Raising a 2-RDM bound without knowing the answer: 6 electrons in 8 orbitals of [H₂B···H···CH₂OH]⁺ with H1 2.46 Å from B and 1.10 Å from C

The reacting complex [H₂B···H···CH₂OH]⁺, with H1 2.46 Å from B and 1.10 Å from C, in a straight line. Bond lengths in Å: B–H3, B–H4 1.16. We keep 6 electrons in 8 atom-centred combinations of RHF/def2-SVP orbitals, and freeze the other 18. They are 1 = s(H1), 2 = sp(C→H1), 3 = sp(B→H4), 4 = s(H4), 5 = sp(B→H3), 6 = s(H3), 7 = p(B), 8 = p′(B).

H = Σ h_pq E_pq + ½ Σ (pq|rs)(E_pq E_rs − δ_qr E_ps), where E_pq = a_p†a_q + b_p†b_q, and a and b annihilate up and down electrons. Our bounds are for this finite model, defined by these rounded integrals, with h_pq = h_qp, (pq|rs) = (qp|rs) = (rs|pq) and all others zero. Repulsion integrals under 6 were replaced by their mean field. All energies are in millihartree.
h11 = −1891, h22 = −1642, h33 = −2362, h44 = −2022, h55 = −2361, h66 = −2021, h77 = −2223, h88 = −2295, h12 = −441, h13 = −11, h14 = −11, h15 = −8, h16 = −11, h17 = −12, h18 = −38, h23 = 4, h24 = 3, h25 = 4, h26 = 3, h27 = 2, h28 = −3, h34 = −397, h35 = −49, h36 = −34, h37 = −7, h38 = −14, h45 = −34, h46 = −50, h47 = 8, h48 = 57, h56 = −397, h57 = −8, h58 = −14, h67 = 8, h68 = 56, h78 = −7
(11|11) = 805, (11|22) = 493, (11|33) = 216, (11|44) = 169, (11|55) = 216, (11|66) = 169, (11|77) = 214, (11|88) = 263, (22|22) = 797, (22|33) = 155, (22|44) = 130, (22|55) = 155, (22|66) = 130, (22|77) = 155, (22|88) = 181, (33|33) = 657, (33|44) = 475, (33|55) = 486, (33|66) = 328, (33|77) = 490, (33|88) = 489, (44|44) = 852, (44|55) = 328, (44|66) = 246, (44|77) = 344, (44|88) = 335, (55|55) = 657, (55|66) = 475, (55|77) = 490, (55|88) = 489, (66|66) = 851, (66|77) = 344, (66|88) = 335, (77|77) = 481, (77|88) = 439, (88|88) = 514
(12|12) = 16, (34|34) = 13, (35|35) = 30, (36|36) = 10, (37|37) = 67, (38|38) = 60, (45|45) = 10, (48|48) = 7, (56|56) = 13, (57|57) = 67, (58|58) = 60, (68|68) = 7, (78|78) = 30
(11|12) = 29, (11|15) = −6, (11|18) = −6, (11|35) = −13, (11|36) = 8, (11|38) = 24, (11|45) = 8, (11|48) = 8, (11|58) = 24, (11|68) = 8, (11|78) = 6, (22|35) = −7, (22|38) = 13, (22|58) = 13, (33|18) = −18, (33|28) = 8, (33|34) = 20, (33|36) = 28, (33|45) = −6, (33|48) = −7, (33|56) = −11, (33|58) = −40, (33|68) = 19, (44|18) = −11, (44|34) = 17, (44|35) = 8, (44|36) = 17, (44|38) = −19, (44|45) = −45, (44|48) = −33, (44|56) = −7, (44|58) = −39, (44|68) = 11, (55|18) = −18, (55|28) = 8, (55|34) = −11, (55|36) = −6, (55|38) = −40, (55|45) = 28, (55|48) = 19, (55|56) = 20, (55|68) = −7, (66|18) = −11, (66|34) = −7, (66|35) = 8, (66|36) = −45, (66|38) = −39, (66|45) = 17, (66|48) = 11, (66|56) = 17, (66|58) = −19, (66|68) = −32, (77|18) = −13, (77|28) = 7, (77|35) = 9, (77|36) = 8, (77|45) = 8, (88|18) = −11, (88|28) = 8, (88|35) = −8, (88|36) = 16, (88|38) = 16, (88|45) = 16, (88|48) = 10, (88|58) = 16, (88|68) = 11
(34|58) = −7, (35|36) = −6, (35|38) = −25, (35|45) = −6, (35|58) = −25, (36|38) = 14, (37|57) = 38, (37|78) = 12, (38|56) = −7, (38|58) = 19, (38|68) = 11, (45|58) = 14, (48|58) = 11, (57|78) = 12

We want a good lower bound on the energy E of the lowest singlet, and will compare with a trial state only at the end. The variational 2-RDM (two-electron reduced density matrix) lower bound, or bootstrap, is a semidefinite program. Its unknowns are the one- and two-body moments (expectation values), and it minimizes ⟨H⟩ under conditions that the true state meets. The moments that it finds, the minimizer, need not be those of any state. They can be taken real, and averaged over spin rotations. We start with the sum rules ⟨N⟩ = 6, ⟨E_pq N⟩ = 6⟨E_pq⟩ and ⟨S²⟩ = 0, and with ⟨O†O⟩ ≥ 0 for every O that removes two electrons (the P condition), adds two (Q) or moves one (G). At each step we try further conditions, going on to larger ones, up to a limit, if none gains much. We shortlist them by their results, and from that list keep the cheapest that gains at least half as much as the best.

For orbital 1, say, α1 = a1†a1, β1 = b1†b1, α1′ = 1 − α1, n1 = E11, q1 = n1 − 1, S1 is its spin, and s1 and d1 project on single and double occupation. Numbers are computed in floating point unless they are called proved. Proved bounds are rounded outwards. Unproved energies and gains can be off by 1 in their last digit, as we round them so that they add up. Working uses the printed numbers, an expectation value given without working uses the unrounded moments, and a 0 may be a small number rounded.

Step 1. P, Q and G give −10196.128. We show a few of the moments, rounded, in units of 10⁻⁴.
moment | meaning | minimizer
q6 | excess electrons in s(H3) | −1219
q4 | excess electrons in s(H4) | −1219
q3 | excess electrons in sp(B→H4) | 1114
q5q6 | excess electrons in sp(B→H3) times excess electrons in s(H3) | −4107
q3q4 | excess electrons in sp(B→H4) times excess electrons in s(H4) | −4106
q1q2 | excess electrons in s(H1) times excess electrons in sp(C→H1) | −3870
S3·S4 | spin correlation of sp(B→H4) and s(H4) | −4325
S5·S6 | spin correlation of sp(B→H3) and s(H3) | −4324
S1·S2 | spin correlation of s(H1) and sp(C→H1) | −4137
E65 | an electron from sp(B→H3) to s(H3) | 9674
E43 | an electron from sp(B→H4) to s(H4) | 9674
E21 | an electron from s(H1) to sp(C→H1) | 9528

Erdahl's T1 condition is ⟨O†O + OO†⟩ ≥ 0 for any sum O of products of three annihilators. The three-body terms cancel. T2 is like T1, but for products of a creator followed by two annihilators. The negative eigenvalues of the whole T1 matrix, over spin orbitals, add up to −963 in those units, with most weight on products of the orbitals 128 (4%), 123 (4%), 125 (4%) and 348 (3%). Those of T2 add up to −7728, led by 8†56 (1%), 8†34 (1%), 3†56 (1%) and 5†34 (1%).

To find the numbered tests, we scan thousands of simple inequalities at the minimizer, and pick a few that it breaks, favouring short ones with a large estimated gain.

(1) An orbital that is empty or doubly occupied acts as a spin ½ (Anderson's pseudospin), which adding a pair flips. W = ¼[(n7 − 1)(n8 − 1) + (E78² + E87²)] is a product of the pseudospins of p(B) and p′(B). It is ¼ or −¾ if neither is singly occupied, and otherwise 0. So W ≤ ¼(1 − s8).
⟨¼(1 − s8) − W⟩ = ⟨¼ n7 + ½ d8 − ¼ n7n8 − ½ E87²⟩ = ¼(98) + ½(48) − ¼(30) − ½(87) = −2.5, which is impossible.

(2) X = −q1 − q2, or 2 less the electrons in s(H1) and sp(C→H1), takes integer values, so X² ≥ X.
⟨X⟩ = ⟨−q1 − q2⟩ = −(−58) − (−544) = 602
⟨X²⟩ = ⟨2 − s1 − s2 + 2 q1q2⟩ = 20000 − 5827 − 5847 + 2(−3870) = 586
⟨½X(X − 1)⟩ = ½(586) − ½(602) = −8, which is impossible.

T2′ extends T2 by letting each of its two squares add its own single annihilators, on any of the same orbitals, to O. Braces limit O to some orbitals. Three sets in braces give the orbitals for each of O's three factors. We can ask that a few orbitals have a positive reduced density matrix, with only the electron numbers and spins that the other orbitals can complete. Its higher moments are new unknowns, shared with any other condition on those orbitals.
A condition's cost is its number of Lagrange multipliers: one for an equation or inequality, and r(r + 1)/2 for each spin block with r rows, which makes 6304 for P, Q and G. Its least eigenvalue is that of its matrix at the current minimizer, in the moments' units, with a row for each distinct product of operators. Its gain is the rise in the bound when we add it and solve again. A density matrix has a row for each allowed state. Higher moments are chosen to make the least eigenvalue as large as possible, even where kept conditions share them.
To search for good orbitals for a type of condition, we estimate the gains of many choices, solve with up to three of the most promising, and list the best. Other candidates may just take the orbitals of a numbered test. In all we solve with 11 conditions, and list 9.
condition | cost | least eigenvalue | gain
(1) alone | 1 | – | 0.007
density matrix of {7,8} | 15 | −2.3 | 0.035
density matrix of {1,2} | 15 | −1.5 | 0.190
(2) for every choice of orbitals | 28 | – | 0.106
density matrix of {1,2,8} | 105 | −0.99 | 0.303
T1 on {1,2,4,5} | 220 | −8.2 | 0.345
density matrices of {1,2,8}, {3,5,7} and {5,7,8} | 315 | −0.99 | 0.410
T2′ on {1,3,4,5,6}†{5,6}{5,6} | 480 | −4.2 | 0.018
T2 on {5,6}†{3,4,5}{4,5,6} | 484 | −2.4 | 0.006
We keep the density matrix of {1,2,8}, and the bound rises to −10195.825.

Step 2. The unit is now 10⁻⁵. From here on we mostly pick moments that have changed a lot, or that a test below depends on.
moment | meaning | last minimizer | minimizer
n7 | electrons in p(B) | 980 | 972
S1·S8 | spin correlation of s(H1) and p′(B) | −2155 | −2021
S2·S4 | spin correlation of sp(C→H1) and s(H4) | −108 | −59
E21 | an electron from s(H1) to sp(C→H1) | 95284 | 95430
E73E57 | electrons from sp(B→H4) to p(B) and from p(B) to sp(B→H3) | −94 | −116

The negative eigenvalues of T1 add up to −8991, led by 128 (4%), 568 (3%), 126 (3%) and 348 (3%). Those of T2 add up to −71996, led by 8†56 (1%), 8†34 (1%), 5†34 (1%) and 3†56 (1%).

(3) This tests the amplitude for moving an electron from sp(B→H4) to sp(B→H3) with the T2 operators u = b7†b3a7, v = b7†b5a7 and w = b7†a7b8, writing (u,v) for ⟨u†v + vu†⟩.
(u,u) = ⟨β3α7β7′ + β3′α7′β7⟩ = ⟨½ n7 − d7 − ⅔ S3·S7⟩ = ½(972) − 440 − ⅔(9) = 40
(v,v) = ⟨β5α7β7′ + β5′α7′β7⟩ = ⟨½ n7 − d7 − ⅔ S5·S7⟩ = ½(972) − 440 − ⅔(9) = 40
(w,w) = ⟨α7β7′β8 + α7′β7β8′⟩ = ⟨½ n7 − d7 − ⅔ S7·S8⟩ = ½(972) − 440 − ⅔(31) ≈ 25.3
(u,v) = ⟨b5†b3α7 − b5†b3β7⟩ = ⟨⅙ E53n7 + ⅓ E73E57⟩ = ⅙(−9) + ⅓(−116) ≈ −40
(u,w) = ⟨−b8†b3α7 + b8†b3β7⟩ = ⟨−⅙ E83n7 − ⅓ E73E87⟩ = −⅙(81) − ⅓(−92) ≈ 17.2
(v,w) = ⟨−b8†b5α7 + b8†b5β7⟩ = ⟨−⅙ E85n7 − ⅓ E75E87⟩ = −⅙(81) − ⅓(−91) ≈ 16.8
For O = u + v − w, (O,O) = 40 + 40 + 25.3 + 2(−40) − 2(17.2) − 2(16.8) ≈ −43, which is impossible.

We solve with 11 conditions, and list 7.
condition | cost | least eigenvalue | gain
(3) with any coefficients | 6 | −15 | 0.006
T1 on {1,2,3,5} | 220 | −24 | 0.082
density matrices of {1,2,8}, {3,5,7} and {5,7,8} | 315 | −6.1 | 0.107
density matrices of {3,5,7}, {3,7,8}, {5,7,8} and {6,7,8} | 420 | −6.1 | 0.111
T2′ on {4,6,8}†{3,4,6}{3,4,6} | 675 | −63 | 0.118
density matrix of {3,4,6,8} | 902 | −4.9 | 0.726
T2 on {3,4,5,6,8}†{5,6}{3,5,6} | 940 | −134 | 0.056
We keep the density matrix of {3,4,6,8}, and the bound rises to −10195.099.

Step 3. The unit is now 10⁻⁴.
moment | meaning | last minimizer | minimizer
S2·S3 | spin correlation of sp(C→H1) and sp(B→H4) | −7 | 11
S2·S4 | spin correlation of sp(C→H1) and s(H4) | −6 | −24
E65 | an electron from sp(B→H3) to s(H3) | 9674 | 9680
E83n7 | an electron from sp(B→H4) to p′(B), times electrons in p(B) | 8 | −1
E73E57 | electrons from sp(B→H4) to p(B) and from p(B) to sp(B→H3) | −12 | −14

The negative eigenvalues of T1 add up to −847, led by 128 (5%), 125 (4%), 126 (4%) and 123 (4%). Those of T2 add up to −6736, led by 8†56 (1%), 5†56 (1%), 6†56 (1%) and 5†34 (1%).

(4) This tests the amplitude for moving an electron from p(B) to p′(B) with the T2 operators u = b7†a7b8, v = b7†b3a7, w = b7†b5a7 and x = β8a7.
(u,u) = ⟨α7β7′β8 + α7′β7β8′⟩ = ⟨½ n7 − d7 − ⅔ S7·S8⟩ = ½(98) − 44 − ⅔(2) ≈ 3.7
(v,v) = ⟨β3α7β7′ + β3′α7′β7⟩ = ⟨½ n7 − d7 − ⅔ S3·S7⟩ = ½(98) − 44 − ⅔(0) = 5
(w,w) = ⟨β5α7β7′ + β5′α7′β7⟩ = ⟨½ n7 − d7 − ⅔ S5·S7⟩ = ½(98) − 44 − ⅔(1) ≈ 4.3
(x,x) = ⟨α7β8 + α7′β8⟩ = ⟨½ n8⟩ = ½(682) = 341
(u,v) = ⟨−b8†b3α7 + b8†b3β7⟩ = ⟨−⅙ E83n7 − ⅓ E73E87⟩ = −⅙(−1) − ⅓(−7) = 2.5
(u,w) = ⟨−b8†b5α7 + b8†b5β7⟩ = ⟨−⅙ E85n7 − ⅓ E75E87⟩ = −⅙(11) − ⅓(−8) ≈ 0.8
(u,x) = ⟨−b8†b7 + b8†b7α7⟩ = ⟨−½ E87 + ½ n7E87⟩ = −½(70) + ½(1) = −34.5
(v,w) = ⟨b5†b3α7 − b5†b3β7⟩ = ⟨⅙ E53n7 + ⅓ E73E57⟩ = ⅙(1) + ⅓(−14) = −4.5
(v,x) = ⟨b7†b3β8⟩ = ⟨⅙ E73n8 − ⅙ E83E78⟩ = ⅙(−5) − ⅙(7) = −2
(w,x) = ⟨b7†b5β8⟩ = ⟨⅙ E75n8 − ⅙ E85E78⟩ = ⅙(−4) − ⅙(−2) ≈ −0.3
For O = 10u − 7v − 6w + x, (O,O) = 100(3.7) + 49(5) + 36(4.3) + 341 − 140(2.5) − 120(0.8) + 20(−34.5) + 84(−4.5) − 14(−2) − 12(−0.3) ≈ −372, which is impossible.

Occupation probabilities are only the diagonal of a density matrix: each pattern of up and down electrons on the orbitals gets a nonnegative probability.
We solve with 12 conditions, and list 8.
condition | cost | least eigenvalue | gain
(4) with any coefficients | 10 | −2.1 | 0.018
occupation probabilities of {3,5,7} | 36 | 0.29 | 0.000
T2 on {7,8}†{7}{3,5,8} | 99 | −8.6 | 0.065
density matrices of {3,5,7}, {3,7,8} and {4,7,8} | 315 | −0.65 | 0.124
T2′ on {3,4,5,6}†{7}{5,6} | 387 | −2.6 | 0.001
T2′ on {4,6,8}†{3,4,6}{3,4,6} | 675 | 3.3 | 0.000
T1 on {4,5,6,7,8} | 875 | −19 | 0.159
density matrix of {4,5,6,8} | 902 | −0.43 | 0.858
The last addition has cut the gain of T2′ on {4,6,8}†{3,4,6}{3,4,6} from 0.118 to 0.000. We keep the density matrix of {4,5,6,8}, and the bound rises to −10194.241.

Step 4.
moment | meaning | last minimizer | minimizer
S1·S6 | spin correlation of s(H1) and s(H3) | 23 | 6
S5·S8 | spin correlation of sp(B→H3) and p′(B) | 30 | 11
S6·S8 | spin correlation of s(H3) and p′(B) | −45 | −26
E21 | an electron from s(H1) to sp(C→H1) | 9547 | 9552
E43 | an electron from sp(B→H4) to s(H4) | 9676 | 9684

The negative eigenvalues of T1 add up to −768, led by 123 (5%), 125 (5%), 128 (5%) and 126 (4%). Those of T2 add up to −5846, led by 2†12 (1%), 5†34 (1%), 3†56 (1%) and 4†34 (1%).

We solve with 12 conditions, and list 7.
condition | cost | least eigenvalue | gain
occupation probabilities of {3,5,7} | 36 | 0.33 | 0.000
density matrices of {1,2,7}, {3,5,7}, {3,7,8} and {5,7,8} | 420 | −0.68 | 0.172
T1 on {1,2,4,5,7} | 875 | −3.1 | 0.085
T1 on {4,5,6,7,8} | 875 | −17 | 0.068
density matrix of {3,4,5,6} | 902 | −0.53 | 0.589
T2 on {4,5,6}†{3,4,5}{4,6,8} | 1626 | −8.9 | 0.070
T2′ on {3,4,5,6,8}†{4,5,6}{4,5,6} | 1660 | −5.3 | 0.022
We keep the density matrix of {3,4,5,6}, and the bound rises to −10193.652.

Step 5. The unit is now 10⁻⁵.
moment | meaning | last minimizer | minimizer
n7 | electrons in p(B) | 976 | 877
S1·S6 | spin correlation of s(H1) and s(H3) | 62 | 227
S2·S5 | spin correlation of sp(C→H1) and sp(B→H3) | −72 | 55
E83 | an electron from sp(B→H4) to p′(B) | 2262 | 2576
E53n7 | an electron from sp(B→H4) to sp(B→H3), times electrons in p(B) | 37 | −52

The negative eigenvalues of T1 add up to −6963, led by 128 (6%), 123 (6%), 125 (5%) and 124 (5%). Those of T2 add up to −44759, led by 2†12 (1%), 1†12 (1%), 3†12 (1%) and 3†56 (1%).

(5) This tests the amplitude for moving an electron from sp(B→H4) to sp(B→H3) with the T2 operators u = b7†b3a7, v = b7†b5a7, w = α7a5 and x = β7a5.
(u,u) = ⟨β3α7β7′ + β3′α7′β7⟩ = ⟨½ n7 − d7 − ⅔ S3·S7⟩ = ½(877) − 383 − ⅔(10) ≈ 49
(v,v) = ⟨β5α7β7′ + β5′α7′β7⟩ = ⟨½ n7 − d7 − ⅔ S5·S7⟩ = ½(877) − 383 − ⅔(11) ≈ 48
(w,w) = ⟨α5α7 + α5′α7⟩ = ⟨½ n7⟩ = ½(877) = 438.5
(x,x) = ⟨α5β7 + α5′β7⟩ = ⟨½ n7⟩ = ½(877) = 438.5
(u,v) = ⟨b5†b3α7 − b5†b3β7⟩ = ⟨⅙ E53n7 + ⅓ E73E57⟩ = ⅙(−52) + ⅓(−86) ≈ −37
(u,w) = ⟨−a5†b7†b3a7⟩ = ⟨−⅙ E53n7 − ⅓ E73E57⟩ = −⅙(−52) − ⅓(−86) ≈ 37
(u,x) = ⟨a5†b7†b3a7⟩ = ⟨⅙ E53n7 + ⅓ E73E57⟩ = ⅙(−52) + ⅓(−86) ≈ −37
(v,w) = ⟨−a5†b7†b5a7⟩ = ⟨⅔ S5·S7⟩ = ⅔(11) ≈ 7.3
(v,x) = ⟨a5†b7†b5a7⟩ = ⟨−⅔ S5·S7⟩ = −⅔(11) ≈ −7.3
(w,x) = ⟨α7β7⟩ = ⟨d7⟩ = 383
For O = 2u + v − w + x, (O,O) = 4(49) + 48 + 438.5 + 438.5 + 4(−37) − 4(37) + 4(−37) − 2(7.3) + 2(−7.3) − 2(383) ≈ −118, which is impossible.

We solve with 15 conditions, and list 10.
condition | cost | least eigenvalue | gain
density matrix of {3,5,7} | 105 | −4.9 | 0.062
(5) for every choice of orbitals | 336 | – | 0.006
density matrices of {1,2,7}, {3,5,7}, {3,7,8} and {5,7,8} | 420 | −4.9 | 0.125
density matrices of {3,5,7}, {3,7,8}, {4,7,8} and {5,7,8} | 420 | −4.9 | 0.109
T2 on {3,4,5,6,8}†{2}{1,6,8} | 585 | −69 | 0.028
T1 on {1,2,3,5,7} | 875 | −27 | 0.078
density matrix of {3,5,7,8} | 902 | −1.9 | 0.186
T1 on {1,2,3,6,7,8} | 2695 | −85 | 0.334
T2′ on {2,3,4,5,6}†{3,5,6}{3,4,5,6} | 4120 | −76 | 0.064
T2 on {2,4,5,8}†{1,2}{1,3,4,5,7,8} | 5268 | −122 | 0.139
We keep the density matrix of {3,5,7,8}, and the bound rises to −10193.466.

We stop here, as the program now has too many unknowns.

How much is still missing? The bound has risen by 2.662, while the sum of T2's negative eigenvalues, in units of 10⁻³, has gone from −773 to −500. But that sum can't see what T2 itself misses, so a small one doesn't mean a small gap. To know, we need an upper bound.
A configuration lists the number of electrons in each orbital. The upper bound comes from a trial state, here the lowest singlet eigenvector, at −10191.792. Its main configurations, with their weights rounded down, are 11111100 18.3%, 11112000 8.7%, 11201100 8.7%, 20111100 6.9%, 02111100 5.9%, 11110200 4.7%. So the gap was 4.336 and is now 1.674, with 61% of it closed.

These five additions cost 3713. Leaving out each addition in turn would lose 0.240, 0.834, 0.830, 0.559 and 0.186. For comparison, P, Q and G would leave 1.636 with all of T1 at a cost of 15792, or 0.060 with all of T2′ at a cost of 164856.

For the conditions that we kept, the Lagrange multipliers write H as a constant plus terms with nonnegative expectation values (a sum-of-squares certificate, too long to print). Rounding them and the trial state, checking in exact arithmetic and rounding the result outwards proves −10193.467 ≤ E ≤ −10191.791.
Evaluating the certificate in the trial state shows where the remaining gap is, rounded so as to add up: 0.230 in P, 0.170 in Q, 0.752 in G, 0.097 in the density matrix of {1,2,8}, 0.069 in the density matrix of {3,4,6,8}, 0.071 in the density matrix of {4,5,6,8}, 0.226 in the density matrix of {3,4,5,6} and 0.059 in the density matrix of {3,5,7,8}.